Confining the equilibrium size of ¹Ag in two electrons on six charges 1/4 (2 × 3 ladder)

Two electrons move in the continuum around fixed point charges: X(1), X(2) and X(3) are one row of a square grid of spacing R, and X(4), X(5) and X(6) lie beside them in that order. In atomic units Ĥ = h₁ + h₂ + 1/r₁₂ + C/R, with h = −∇²/2 − (1/4)/r_X(1) − (1/4)/r_X(2) − (1/4)/r_X(3) − (1/4)/r_X(4) − (1/4)/r_X(5) − (1/4)/r_X(6). Here C/R is the centres' exact repulsion, so C is 7·(1/16)/1 + 4·(1/16)/1.414 + 2·(1/16)/2 + 2·(1/16)/2.236 ≈ 0.733. The point group is D2h, with X(1) at (−0.50, −1.00, 0)R and X(2) at (−0.50, 0, 0)R and the others placed by symmetry. E(R) is the lowest level in ¹Ag (totally symmetric). Where is its minimum, with the shape held fixed?

Bounds are rounded outwards (lower ones down, upper ones up), C is rounded down in the bound for small R, and each chord's constant term comes from its rounded slope. Gaps and the percentage come from the printed numbers, and the gaps are rounded up.

At each size, h is replaced by certified lower bounds on its levels, and 1/r₁₂ by the smaller (Q r₁₂ Q)⁻¹ on a set Q of orbital pairs. That is Bazley's lower bound on E, and it also gives a ρ below the next level. A normalized ψ of K correlated Gaussians gives the upper bound λ, with residual r = (Ĥ − λ)ψ. For a shift c that makes Ĥ + c positive, (Ĥ − E)(Ĥ − ρ)/(Ĥ + c) ≥ 0. This weighted form of Temple's inequality puts E within the gap μ(ρ + c)/(ρ − λ) of λ, for a certified μ ≥ ⟨r|(Ĥ + c)⁻¹|r⟩, rounded up far enough to cover the rounding of λ. An uncertified scan with a small basis locates the well and guides the choice of sizes. At R = 1.96, where ρ = −0.170 and c = 0.987:

K | λ | weighted gap
8 | −0.2759 | 0.00203·0.817/0.1059 ≤ 0.0157
16 | −0.27665 | 0.000366·0.817/0.10665 ≤ 0.00281
32 | −0.276772 | 5.99×10⁻⁵·0.817/0.106772 ≤ 0.000459
64 | −0.2767917 | 8.50×10⁻⁶·0.817/0.1067917 ≤ 0.0000651
128 | −0.27679444 | 9.93×10⁻⁷·0.817/0.10679444 ≤ 0.00000760

The well's lowest upper bound is U = −0.27679444, at R = 1.96. Other sizes, each with its own c, can do with fewer Gaussians where they lie well above that:

R | Bazley | ρ | K | λ | weighted gap | best lower bound L | seconds
1 | −0.1922 | −0.020 | 8 | −0.1812 | 0.00266·1.458/0.1612 ≤ 0.0241 | −0.1922 | 18
1.65 | −0.2787 | −0.151 | 32 | −0.272214 | 6.00×10⁻⁵·1.075/0.121214 ≤ 0.000533 | −0.272747 | 25
1.89 | −0.2816 | −0.166 | 128 | −0.27660815 | 8.93×10⁻⁷·0.847/0.11060815 ≤ 0.00000684 | −0.27661499 | 58
1.94 | −0.2816 | −0.169 | 128 | −0.27677997 | 1.06×10⁻⁶·0.834/0.10777997 ≤ 0.00000821 | −0.27678818 | 59
1.96 | −0.2815 | −0.170 | 128 | −0.27679444 | 9.93×10⁻⁷·0.817/0.10679444 ≤ 0.00000760 | −0.27680204 | 65
1.98 | −0.2815 | −0.170 | 128 | −0.27678009 | 1.03×10⁻⁶·0.82/0.10678009 ≤ 0.00000791 | −0.27678800 | 61
2.035 | −0.2810 | −0.172 | 128 | −0.27660340 | 1.04×10⁻⁶·0.808/0.10460340 ≤ 0.00000804 | −0.27661144 | 68
2.3 | −0.2771 | −0.178 | 64 | −0.2735906 | 9.47×10⁻⁶·0.724/0.0955906 ≤ 0.0000718 | −0.2736624 | 36
4 | −0.2334 | −0.181 | 8 | −0.2312 | 0.00163·0.476/0.0502 ≤ 0.0155 | −0.2334 | 16
8.5 | −0.1586 | −0.147 | 8 | −0.1573 | 0.00139·0.257/0.0103 ≤ 0.0347 | −0.1586 | 47
18 | −0.1183 | −0.119 | 8 | −0.102 | no bound | −0.1183 | 25

Scaling lengths by R turns R²Ĥ into a kinetic energy plus R times a fixed potential, so R²E is concave and lies above its chords. Between sizes a and b, R²(E − U) is therefore at least its own chord less |U|(R − a)(b − R). Give each size with L > U the reach w = R√((L − U)/|U|), rounded down. By Cauchy–Schwarz, E stays above U between two sizes whose reaches add up to more than the step between them:

R | L − U | w | w + next w, against the step
1 | 0.08459444 | 0.552 | 0.751 > 0.65
1.65 | 0.00404744 | 0.199 | 0.2471 > 0.24
1.89 | 0.00017945 | 0.0481 | 0.05732 > 0.05
1.94 | 0.00000626 | 0.00922 | —
1.96 | −0.00000760 | no reach | —
1.98 | 0.00000644 | 0.00955 | 0.06185 > 0.055
2.035 | 0.00018300 | 0.0523 | 0.2963 > 0.265
2.3 | 0.00313204 | 0.244 | 1.824 > 1.7
4 | 0.04339444 | 1.58 | 7.13 > 4.5
8.5 | 0.11819444 | 5.55 | 19.15 > 9.5
18 | 0.15849444 | 13.6 | —

For small R, uniting the centres and dropping the electrons' repulsion (1s², charge 3/2) gives E ≥ −2.25 + 0.7326/R, which is at least 0.19 up to R = 0.3. Its reach there is 0.389, and 0.941 > 0.7 joins it to R = 1. For large R, the lowest level of h is above −0.0960 at R = 18 and never falls on stretching (Lieb and Simon), so from there on E ≥ −0.1920 > U. Over all R, then, E is lowest between R = 1.94 and 1.98 (±1.0%). The chords there, rounded down to R²E ≥ 1.05762411 − 1.08213614R and 1.06881920 − 1.08784792R, keep E above −0.2768041 and −0.2768039, so that minimum is in [−0.2768041, −0.27679444]. Bazley's bounds alone first exceed U at R = 1 and 4, going outwards.